Ising network of six spins with a uniform cavity mode

With Pauli matrices X, Y, Z, and no cut-off on the quanta, whose energy is the unit,
H = h + a†a + gV(a + a†), g = 0.4,
h = 0.25(X₁ + X₂ + X₃ + X₄ + X₅ + X₆) + 0.25(Z₁Z₂ + Z₂Z₃ + Z₂Z₅ + Z₂Z₆ + Z₃Z₄ + Z₅Z₆),
V = Z₁ + Z₂ + Z₃ + Z₄ + Z₅ + Z₆.
Enclose the lowest energy E.

Bounds are rounded outwards (lower ones down, upper ones up). Gaps come from the printed numbers.

h has the lowest level −1.816. With |A|² = A†A, dropping |a + gV|² leaves h − 0.16V² ≥ −4.444, where
V² = 6 + 2(Z₁Z₂ + Z₁Z₃ + Z₁Z₄ + Z₁Z₅ + Z₁Z₆ + Z₂Z₃ + Z₂Z₄ + Z₂Z₅ + Z₂Z₆ + Z₃Z₄ + Z₃Z₅ + Z₃Z₆ + Z₄Z₅ + Z₄Z₆ + Z₅Z₆).
The bound ignores the commutators
C = [h, V] = −0.5i(Y₁ + Y₂ + Y₃ + Y₄ + Y₅ + Y₆),
D = [V, C] = −X₁ − X₂ − X₃ − X₄ − X₅ − X₆,
C†C = 1.5 + 0.5(Y₁Y₂ + Y₁Y₃ + Y₁Y₄ + Y₁Y₅ + Y₁Y₆ + Y₂Y₃ + Y₂Y₄ + Y₂Y₅ + Y₂Y₆ + Y₃Y₄ + Y₃Y₅ + Y₃Y₆ + Y₄Y₅ + Y₄Y₆ + Y₅Y₆).

Eigenstates have ⟨[H, Va]⟩ = ⟨(C − V)a − gV²⟩ = 0. Adding cg times this and its adjoint turns the square into |a + g(1 − c)V − gcC|², and leaves h − g²[(1 + c²)V² − c(1 − c)D + c²C†C]. Its lowest level, a lower bound on E for any c, is at least −4.443 at c = 0.01, −4.442 at 0.02, −4.443 at 0.03 and −4.448 at 0.05 (near the best of eleven values tried, 10 ms in all). For c = 0.02 the operator is
h − 0.160064V² + 0.003136D − 0.000064C†C = −0.96048 + 0.246864(X₁ + X₂ + X₃ + X₄ + X₅ + X₆) − 0.000032(Y₁Y₂ + Y₁Y₃ + Y₁Y₄ + Y₁Y₅ + Y₁Y₆ + Y₂Y₃ + Y₂Y₄ + Y₂Y₅ + Y₂Y₆ + Y₃Y₄ + Y₃Y₅ + Y₃Y₆ + Y₄Y₅ + Y₄Y₆ + Y₅Y₆) − 0.070128(Z₁Z₂ + Z₂Z₃ + Z₂Z₅ + Z₂Z₆ + Z₃Z₄ + Z₅Z₆) − 0.320128(Z₁Z₃ + Z₁Z₄ + Z₁Z₅ + Z₁Z₆ + Z₂Z₄ + Z₃Z₅ + Z₃Z₆ + Z₄Z₅ + Z₄Z₆).

The adiabatic bound works with the coordinate q = (a + a†)/2 instead. The zero-point energy of an oscillator of frequency κ gives a†a ≥ (1 − κ²)q² − (1 − κ)/2, and what is left can be minimized at each q. The lowest level of h + 0.8qV is concave in q, so it lies above its chords, and its slope is at most 4.8 in size. At q = 0, ±0.4, …, ±2.8 it is at least −1.816, −2.327, −3.41, −4.765, −6.445, −8.279, −10.156, −12.05. With κ = 0.05 the worst piece is 1.106 − 4.6925q + 0.9975q² − 0.475, at q ≈ 2.352, so E ≥ −4.888. A finer and wider grid gives −4.887 at κ = 0.05, and a coherent state at q = 2.4 gives E ≤ −4.395.

Ritz gives −2.220 with 1 quantum, −2.657 with 2, −3.350 with 4, −4.185 with 8 and −4.40836 with 16. From below, E ≥ x if every 64×64 pivot Fₙ = h + n − x − (n + 1)g²VFₙ₊₁⁻¹V is positive, where a completed square shows Fₙ ≥ n/2 for large n. With that and Ritz at 38 quanta, E is in [−4.4089589, −4.4089588] (0.1 s). Relative to the shift from h's level (≈ 2.59) the gaps are 1.4% (square), 1.3% (commutator) and 18% (adiabatic).

uncertified means | h | V² | D | C†C
lowest level at c = 0 | 1.00 | 34.03 | 1.48 | 1.40
at c = 0.02 | 1.01 | 34.08 | 1.46 | 1.41
Ritz state, with ⟨a†a⟩ ≈ 5.5 | 1.11 | 34.65 | 1.19 | 1.51

As g varies, with the lower bounds on the left:
g | square | commutator (c) | adiabatic (κ) | E | coherent state
0.1 | −1.850 | −1.845 (0.25) | −1.883 (0.88) | [−1.837, −1.836] | −1.815
0.2 | −1.982 | −1.962 (0.2) | −2.104 (0.5) | [−1.923, −1.922] | −1.816
0.3 | −2.467 | −2.451 (0.1) | −2.742 (0.15) | [−2.363, −2.362] | −2.281
0.4 | −4.444 | −4.442 (0.02) | −4.887 (0.05) | [−4.409, −4.408] | −4.395
0.6 | −11.521 | −11.521 (0.01) | −12.010 (0) | [−11.511, −11.510] | −11.500
0.8 | −21.572 | −21.572 (0) | −22.067 (0) | [−21.567, −21.566] | −21.563